A sum of squares for the transverse-field Ising model on a graph of five sites and six bonds

Each site has a spin ½ with Pauli matrices X, Y, Z, and a string is a product of these. Enclose the lowest eigenvalue E₀ of
  (a) H = Z₁Z₂ + 2Z₁Z₃ + Z₂Z₃ + Z₂Z₄ + 2Z₃Z₄ + 2Z₃Z₅ − 3X₁ − X₂ − 4X₃ − 3X₄ − 3X₅
  (b) H = Z₁Z₂ + Z₁Z₃ + 2Z₂Z₃ + Z₂Z₄ + Z₃Z₄ + 2Z₃Z₅ − 3X₁ − 4X₂ − 4X₃ − 3X₄ − 3X₅

Bounds are rounded outwards (lower ones down, upper ones up). Unless stated otherwise, percentages come from the rounded numbers as printed.

(a) Giving each term its own lowest eigenvalue, E₀ ≥ −23. The aim is to write the energy as a constant plus squares A†A, whose means cannot be negative. H is unchanged by the site permutation (1 4). Average the ground state over the group that this generates, and write ≃ between operators that then have equal means. Then H ≃ 2Z₁Z₂ + 4Z₁Z₃ + Z₂Z₃ + 2Z₃Z₅ − 6X₁ − X₂ − 4X₃ − 3X₅. In A†A, two strings with real coefficients leave a cross term only if they commute, and a relative factor i reverses that. Take
  A₁ = 12 + 3Z₁Z₂ + 4Z₁Z₃ − 10X₁ − Z₁Z₅
    A₁² = 270 + 72Z₁Z₂ + 96Z₁Z₃ − 240X₁ − 24Z₁Z₅ + 24Z₂Z₃ − 6Z₂Z₅ − 8Z₃Z₅
  A₂ = 5 + 2Z₃Z₅ − 5X₅
    A₂² = 54 + 20Z₃Z₅ − 50X₅
  A₃ = 2 + Z₁Z₂ + 8Z₁Z₃ − 8iZ₁Y₃ + 2Z₁Z₄ + 3Z₁Z₅
    A₃†A₃ = 146 + 4Z₁Z₂ + 32Z₁Z₃ + 8Z₁Z₄ + 12Z₁Z₅ + 16Z₂Z₃ + 4Z₂Z₄ + 6Z₂Z₅ − 128X₃ + 32Z₃Z₄ + 48Z₃Z₅ + 12Z₄Z₅ ≃ 146 + 8Z₁Z₂ + 64Z₁Z₃ + 8Z₁Z₄ + 24Z₁Z₅ + 16Z₂Z₃ + 6Z₂Z₅ − 128X₃ + 48Z₃Z₅
Let W = A₁² + 2A₂² + A₃†A₃, and compare it with the energy term by term:
operator | coefficient in W | in 40H
Z₁Z₂ | 72 + 8 = 80 | 80
Z₁Z₃ | 96 + 64 = 160 | 160
Z₂Z₃ | 24 + 16 = 40 | 40
Z₃Z₅ | −8 + 2·20 + 48 = 80 | 80
X₁ | −240 | −240
X₂ | 0 | −40
X₃ | −128 | −160
X₅ | 2·(−50) = −100 | −120
Z₁Z₅ | −24 + 24 = 0 | 0
Z₂Z₅ | −6 + 6 = 0 | 0
Z₁Z₄ | 8 | 0
1 | 270 + 2·54 + 146 = 524 | 0
So 40H ≃ W − 524 − 40X₂ − 32X₃ − 20X₅ − 8Z₁Z₄. As ⟨W⟩ ≥ 0 and no string's mean exceeds 1 in size, E₀ ≥ (−524 − 40 − 32 − 20 − 8)/40 = −78/5 = −15.6.

For an upper bound, start from the state with X₁ = X₂ = X₃ = X₄ = X₅ = 1. With c = cos θ and s = sin θ, U = exp(iθG/2) has U†PU = cP + i·sPG if P anticommutes with G. Apply U in turn for
  G = Y₁Z₃, c₁ = 24/25, s₁ = −7/25
  G = Z₃Y₄, c₂ = 24/25, s₂ = −7/25
  G = Z₃Y₅, c₃ = 24/25, s₃ = −7/25
Only products of the fixed strings have nonzero means in the starting state, so ⟨Z₁Z₂⟩ = ⟨Z₂Z₃⟩ = ⟨Z₂Z₄⟩ = 0, ⟨Z₁Z₃⟩ = s₁ = −7/25, ⟨Z₃Z₄⟩ = s₂ = −7/25, ⟨Z₃Z₅⟩ = s₃ = −7/25, ⟨X₁⟩ = c₁ = 24/25, ⟨X₂⟩ = 1, ⟨X₃⟩ = c₁c₂c₃ = 13824/15625, ⟨X₄⟩ = c₂ = 24/25, ⟨X₅⟩ = c₃ = 24/25. This gives ⟨H⟩ = 2·(−7/25) + 2·(−7/25) + 2·(−7/25) − 3·(24/25) − 1 − 4·(13824/15625) − 3·(24/25) − 3·(24/25) ≤ −14.8589.

Hence −15.6 ≤ E₀ ≤ −14.8589, a gap of 5.0% of the trial energy's depth below the spectrum's mean (at 0). Numerically (uncertified) E₀ ≈ −15.0874, so the lower bound has 69% of the slack. Of the unrounded lower bound's slack in the ground state, in shares rounded to add up, the squares in turn hold 18%, 4%, 14%, and the leftover terms 64%.

(b) Term by term, E₀ ≥ −25. Average as before. Then H ≃ 2Z₁Z₂ + 2Z₁Z₃ + 2Z₂Z₃ + 2Z₃Z₅ − 6X₁ − 4X₂ − 4X₃ − 3X₅. Take
  A₁ = 6 + Z₁Z₃ + 2Z₂Z₃ + Z₃Z₄ + 2Z₃Z₅ − 6X₃
    A₁² = 82 + 12Z₁Z₃ + 24Z₂Z₃ + 12Z₃Z₄ + 24Z₃Z₅ − 72X₃ + 4Z₁Z₂ + 2Z₁Z₄ + 4Z₁Z₅ + 4Z₂Z₄ + 8Z₂Z₅ + 4Z₄Z₅ ≃ 82 + 24Z₁Z₃ + 24Z₂Z₃ + 24Z₃Z₅ − 72X₃ + 8Z₁Z₂ + 2Z₁Z₄ + 8Z₁Z₅ + 8Z₂Z₅
  A₂ = 9 + 2Z₃Z₄ − 9X₄ − Z₁Z₄ − Z₄Z₅
    A₂² = 168 + 36Z₃Z₄ − 162X₄ − 18Z₁Z₄ − 18Z₄Z₅ − 4Z₁Z₃ − 4Z₃Z₅ + 2Z₁Z₅ ≃ 168 + 32Z₁Z₃ − 162X₁ − 18Z₁Z₄ − 16Z₁Z₅ − 4Z₃Z₅
  A₃ = 6 − 7X₅ + 2iZ₃Y₅
    A₃†A₃ = 89 − 84X₅ + 28Z₃Z₅
  A₄ = 2Z₁ + 12Z₂ + 2Z₃ + 2Z₄ − Z₅ − 10iY₂
    A₄†A₄ = 257 + 48Z₁Z₂ + 8Z₁Z₃ + 8Z₁Z₄ − 4Z₁Z₅ + 48Z₂Z₃ + 48Z₂Z₄ − 24Z₂Z₅ − 240X₂ + 8Z₃Z₄ − 4Z₃Z₅ − 4Z₄Z₅ ≃ 257 + 96Z₁Z₂ + 16Z₁Z₃ + 8Z₁Z₄ − 8Z₁Z₅ + 48Z₂Z₃ − 24Z₂Z₅ − 240X₂ − 4Z₃Z₅
Let W = 3A₁² + A₂² + 2A₃†A₃ + A₄†A₄:
operator | in W | in 60H
Z₁Z₂ | 3·8 + 96 = 120 | 120
Z₁Z₃ | 3·24 + 32 + 16 = 120 | 120
Z₂Z₃ | 3·24 + 48 = 120 | 120
Z₃Z₅ | 3·24 − 4 + 2·28 − 4 = 120 | 120
X₁ | −162 | −360
X₂ | −240 | −240
X₃ | 3·(−72) = −216 | −240
X₅ | 2·(−84) = −168 | −180
Z₁Z₄ | 3·2 − 18 + 8 = −4 | 0
Z₁Z₅ | 3·8 − 16 − 8 = 0 | 0
Z₂Z₅ | 3·8 − 24 = 0 | 0
1 | 3·82 + 168 + 2·89 + 257 = 849 | 0
So 60H ≃ W − 849 − 198X₁ − 24X₃ − 12X₅ + 4Z₁Z₄. Thus E₀ ≥ (−849 − 198 − 24 − 12 − 4)/60 = −1087/60 ≥ −18.1167.

For an upper bound, take these blocks side by side (unnormalized, with Z = 1 on ↑):
  |↑⟩ + |↓⟩ on site 1, with ⟨X₁⟩ = 1, ⟨Z₁⟩ = 0
  3|↑↑↑⟩ + 4|↑↑↓⟩ + 5|↑↓↑⟩ + 4|↑↓↓⟩ + 4|↓↑↑⟩ + 5|↓↑↓⟩ + 4|↓↓↑⟩ + 3|↓↓↓⟩ on sites 2, 3 and 5, with ⟨X₂⟩ = ⟨X₅⟩ = 32/33, ⟨Z₂⟩ = ⟨Z₃⟩ = 0, ⟨X₃⟩ = 31/33, ⟨Z₂Z₃⟩ = ⟨Z₃Z₅⟩ = −8/33
  |↑⟩ + |↓⟩ on site 4, with ⟨X₄⟩ = 1, ⟨Z₄⟩ = 0
A term's mean is the product of its parts' means in the blocks. This gives ⟨H⟩ = 2·(−8/33) + 2·(−8/33) − 3 − 4·(32/33) − 4·(31/33) − 3 − 3·(32/33) = −578/33 ≤ −17.5151.

Hence −18.1167 ≤ E₀ ≤ −17.5151, a gap of 3.4% of the trial energy's depth below the spectrum's mean (at 0). Numerically E₀ ≈ −17.7304, so the lower bound has 64% of the slack. The squares hold 19%, 19%, 5%, 18%, and the leftover terms 39%.